Seven quantum particles joined as a network of 13 bonds: bounds from springs

Seven distinguishable particles of mass 1, except that numbers 1 and 2 have mass 2, move in the three-dimensional continuum at zero total momentum. They are bonded along 12, 14, 15, 23, 25, 34, 36, 37, 46, 47, 56, 57, 67, and H = Σpᵢ²/2mᵢ + Σ_bonds v(r), with ħ = 1. Bound the ground-state energy E for v = −1/√r and v = r^(3/2).

Bounds are rounded outwards (lower ones down, upper ones up), and the constants in their formulas in the safe direction. Percentages come from the printed numbers.

If the kinetic energy is at least Σap², with each p conjugate to its bond, then E is at least the sum of the lowest levels e(a) of ap² + v. The naive split divides each particle's 1/2m equally among its bonds. Any springs kr²/2 on the bonds give a split that wastes nothing: if their ground state has ⟨r²⟩ = (3/2)D on a bond, then a = kD²/2 and p = Σₗ⟨rₗ·r⟩pₗ/⟨r²⟩ (optimized Hall–Post). In the tables D, a and e are rounded down in turn, and sums count each bond of a row. For k = 1 the normal modes' z = ω² solve (z − 5)(2z² − 14z + 19)(2z³ − 22z² + 71z − 63) = 0, and are 1.46, 1.84, 3.68, 5, 5.16, 5.86, so Σω = ΣD ≈ 11.41.
bonds | naive a | D | a
12 | 1/12 + 1/12 = 1/6 | 0.722715 | 0.261158
14, 23 | 1/12 + 1/8 = 5/24 | 0.861467 | 0.371062
15, 25 | 1/12 + 1/8 = 5/24 | 0.830122 | 0.344551
34 | 1/8 + 1/8 = 1/4 | 0.908907 | 0.413055
36, 37, 46, 47 | 1/8 + 1/8 = 1/4 | 0.908977 | 0.413119
56, 57 | 1/8 + 1/8 = 1/4 | 0.933405 | 0.435622
67 | 1/8 + 1/8 = 1/4 | 0.894427 | 0.399999

For v = −1/√r, scaling gives e(a) ≥ −0.438042/a^(1/3). The best springs obey k ∝ 1/D^(5/4), solved by iteration (0.06 s) and rounded.
bond | naive e | e at k = 1 | tuned k | D | a | e
12 | −0.7960 | −0.68531 | 1 | 0.77489 | 0.30022 | −0.65419
14 (×2) | −0.7390 | −0.60959 | 0.7 | 1.03447 | 0.37454 | −0.60770
15 (×2) | −0.7390 | −0.62484 | 0.76 | 0.96169 | 0.35144 | −0.62073
34 | −0.6954 | −0.58819 | 0.61 | 1.15011 | 0.40343 | −0.59283
36 (×4) | −0.6954 | −0.58816 | 0.6 | 1.16230 | 0.40528 | −0.59193
56 (×2) | −0.6954 | −0.57785 | 0.59 | 1.18524 | 0.41441 | −0.58755
67 | −0.6954 | −0.59452 | 0.61 | 1.15278 | 0.40531 | −0.59191
Summing over bonds gives E ≥ −9.3152 (naive), −7.84522 (k = 1) and −7.83861 (tuned k). Parabolas α + 0.0955 kr²/2 that touch v lie above it, so envelope theory gives Σα + (3/2)Σω ≤ −10.7526 + 13.9168 × √0.0955, and E ≤ −6.4518. A Gaussian with variances sD has ⟨H⟩ ≤ 3.4792/s − 10.981/s^(1/4), so E ≤ −7.6103 at s = 1.37. Write it as exp(−ρ²/4s). Any function of this hyperradius ρ sees at most −0.77316∇² − 22.218/√ρ in 18 dimensions, the operator that reproduces those terms, so E ≤ −7.6520.
Thus −7.83861 ≤ E ≤ −7.6520. Relative to the best upper bound, the three splits fall short by 22%, 2.5% and 2.4%, and the envelope misses by 16%. Tuning the springs closes 3% of the gap left at k = 1.

For v = r^(3/2), scaling gives e(a) ≥ 2.70809 a^(3/7). The best springs obey k ∝ 1/D^(1/4), solved by iteration (0.06 s) and rounded.
bond | naive e | e at k = 1 | tuned k | D | a | e
12 | 1.256 | 1.523226 | 1 | 0.730597 | 0.266885 | 1.537453
14 (×2) | 1.382 | 1.770680 | 0.95 | 0.883235 | 0.370549 | 1.769630
15 (×2) | 1.382 | 1.715312 | 0.96 | 0.848048 | 0.345208 | 1.716713
34 | 1.494 | 1.853937 | 0.94 | 0.936290 | 0.412020 | 1.851944
36 (×4) | 1.494 | 1.854060 | 0.94 | 0.937326 | 0.412932 | 1.853700
56 (×2) | 1.494 | 1.896687 | 0.93 | 0.964054 | 0.432171 | 1.890233
67 | 1.494 | 1.828592 | 0.94 | 0.923514 | 0.400852 | 1.830262
Summing over bonds gives E ≥ 18.736 (naive), 23.387353 (k = 1) and 23.387611 (tuned k). Parabolas α + 1.55 kr²/2 that touch v lie above it, so envelope theory gives Σα + (3/2)Σω ≤ 3.468 + 16.655 × √1.55, and E ≤ 24.204. A Gaussian with variances sD has ⟨H⟩ ≤ 4.16352/s + 25.8658 s^(3/4), so E ≤ 23.407 at s = 0.415. Functions of its hyperradius see at most −0.925227∇² + 2.99056 ρ^(3/2) in 18 dimensions, so E ≤ 23.403.
Thus 23.387611 ≤ E ≤ 23.403. Relative to the best upper bound, the three splits fall short by 20%, 0.067% and 0.066%, and the envelope misses by 3.4%. Tuning the springs closes 2% of the gap left at k = 1.